Zero-energy scattering off a soft barrier

(a) In three dimensions H = −∇² + V (ħ²/2m = 1), with V = 12/r − 12r for r < 1 and V = 0 beyond. The regular zero-energy solution with ℓ = 0 has the radial part 1 − a/r outside. Enclose a.
(b) The regular zero-energy solution with ℓ = 1 has the radial part r(1 − a/r³) outside. The rest is as in (a).
(c) The regular zero-energy solution with ℓ = 2 has the radial part r²(1 − a/r⁵) outside. The rest is as in (a).

Bounds are rounded outwards (lower ones down, upper ones up). Gaps and percentages come from the rounded numbers as printed.

(a) Write that part as f. Then f + Kf = 1, where K takes each rⁿ in Vf to (n + 3 − rⁿ⁺²)/((n + 2)(n + 3)). K is positive for the product (f, g) = ∫Vfg r²dr, and a = (1, (1 + K)⁻¹1). The Born terms are mₖ = (1, Kᵏ1).

m₀ = (1, 1) = 6 − 3 = 3. As K ≥ 0, a ≤ 3.

K1 = 8 − 6r + r³, so m₁ = (1, K1) = 48 − 24 − 24 + 84/5 − 12/7 = 528/35. Schwinger's a ≥ 2(1, g) − (g, (1 + K)g) with constant g gives a ≥ m₀²/(m₀ + m₁) = 3²/(633/35) = 105/211 > 0.4976.

m₂ = (K1, K1) = 384 − 384 − 84 + 1344/5 − 96 − 192/7 + 39/2 − 6/5 = 5577/70. The same step on m₀ − a = (1, K(1 + K)⁻¹1) gives a ≤ m₀ − m₁²/(m₁ + m₂) = 3 − (528/35)²/(6633/70) = 1403/2345 < 0.5983.

K²1 = 47 − 48r + 12r² + 8r³ − 21r⁴/5 + 2r⁶/7, so m₃ = (K1, K²1) = 2256 − 2664 + 24 + 1692 − 5136/5 − 108/35 + 7344/35 − 2012/35 − 432/35 + 372/55 − 24/91 = 2123192/5005. With g spanned by 1 and K1, the matrix of 1 + K is M = [[633/35, 6633/70], [6633/70, 1008779/2002]], and b = (m₀, m₁) gives a ≥ b·M⁻¹b = 105/211 + (−9339/14770)²/(31348181/4224220) > 0.5515.

So 0.5515 ≤ a ≤ 0.5983, a gap of 8.4% of a itself. Numerically (uncertified) a ≈ 0.55432. On the same scale the lower bounds 0.4976 and 0.5515 miss it by 10% and 0.51%, and the upper bounds 3.0000 and 0.5983 by 441% and 7.9%. The partial sums of the Born series Σ(−1)ᵏmₖ are 3.00, −12.1, 67.6 and −357, and it diverges, since its terms have begun to grow.

(b) Write that part as rf. Then f + Kf = 1, where K takes each rⁿ in Vf to ((n + 5)/3 − rⁿ⁺²)/((n + 2)(n + 5)). K is positive for the product (f, g) = (1/3)∫Vfg r⁴dr, and a = (1, (1 + K)⁻¹1).

m₀ = (1, 1) = 1 − 2/3 = 1/3. As K ≥ 0, a ≤ 1/3 < 0.33334.

K1 = 8/3 − 3r + 2r³/3, so m₁ = (1, K1) = 8/3 − 12/5 − 16/9 + 44/21 − 8/27 = 272/945. Schwinger's a ≥ 2(1, g) − (g, (1 + K)g) with constant g gives a ≥ m₀²/(m₀ + m₁) = (1/3)²/(587/945) = 105/587 > 0.17887.

m₂ = (K1, K1) = 64/9 − 64/5 + 34/27 + 704/63 − 13/2 − 128/81 + 16/9 − 4/27 = 1669/5670. The same step on m₀ − a = (1, K(1 + K)⁻¹1) gives a ≤ m₀ − m₁²/(m₁ + m₂) = 1/3 − (272/945)²/(3301/5670) < 0.19104.

K²1 = 13/3 − 8r + 18r²/5 + 16r³/9 − 11r⁴/7 + 4r⁶/27, so m₃ = (K1, K²1) = 104/9 − 412/15 + 1984/135 + 2404/135 − 848/35 + 38876/8505 + 3728/567 − 10844/3465 − 128/243 + 3608/7371 − 32/1215 = 77048/243243. With g spanned by 1 and K1, the matrix of 1 + K is M = [[587/945, 3301/5670], [3301/5670, 1486481/2432430]], and b = (m₀, m₁) gives a ≥ b·M⁻¹b = 105/587 + (−27277/1109430)²/(62304917/951890940) > 0.18811.

So 0.18811 ≤ a ≤ 0.19104, a gap of 1.6% of a itself. Numerically (uncertified) a ≈ 0.188297. On the same scale the lower bounds 0.17887 and 0.18811 miss it by 5.0% and 0.099%, and the upper bounds 0.33334 and 0.19104 by 77% and 1.5%. The partial sums of the Born series Σ(−1)ᵏmₖ are 0.333, 0.0455, 0.340 and 0.0231, and it diverges, since its terms have begun to grow.

(c) Write that part as r²f. Then f + Kf = 1, where K takes each rⁿ in Vf to ((n + 7)/5 − rⁿ⁺²)/((n + 2)(n + 7)). K is positive for the product (f, g) = (1/5)∫Vfg r⁶dr, and a = (1, (1 + K)⁻¹1).

m₀ = (1, 1) = 2/5 − 3/10 = 1/10. As K ≥ 0, a ≤ 1/10 = 0.1.

K1 = 8/5 − 2r + r³/2, so m₁ = (1, K1) = 16/25 − 24/35 − 12/25 + 2/3 − 6/55 = 184/5775. Schwinger's a ≥ 2(1, g) − (g, (1 + K)g) with constant g gives a ≥ m₀²/(m₀ + m₁) = (1/10)²/(1523/11550) = 231/3046 > 0.07583.

m₂ = (K1, K1) = 128/125 − 384/175 + 54/125 + 32/15 − 36/25 − 96/275 + 9/20 − 3/70 = 1513/115500. The same step on m₀ − a = (1, K(1 + K)⁻¹1) gives a ≤ m₀ − m₁²/(m₁ + m₂) = 1/10 − (184/5775)²/(1731/38500) < 0.07743.

So 0.07583 ≤ a ≤ 0.07743, a gap of 2.1% of a itself. Numerically (uncertified) a ≈ 0.077207. On the same scale the lower bound misses it by 1.8%, and the upper bounds 0.10000 and 0.07743 by 30% and 0.29%. The partial sums of the Born series Σ(−1)ᵏmₖ are 0.100, 0.0681 and 0.0812.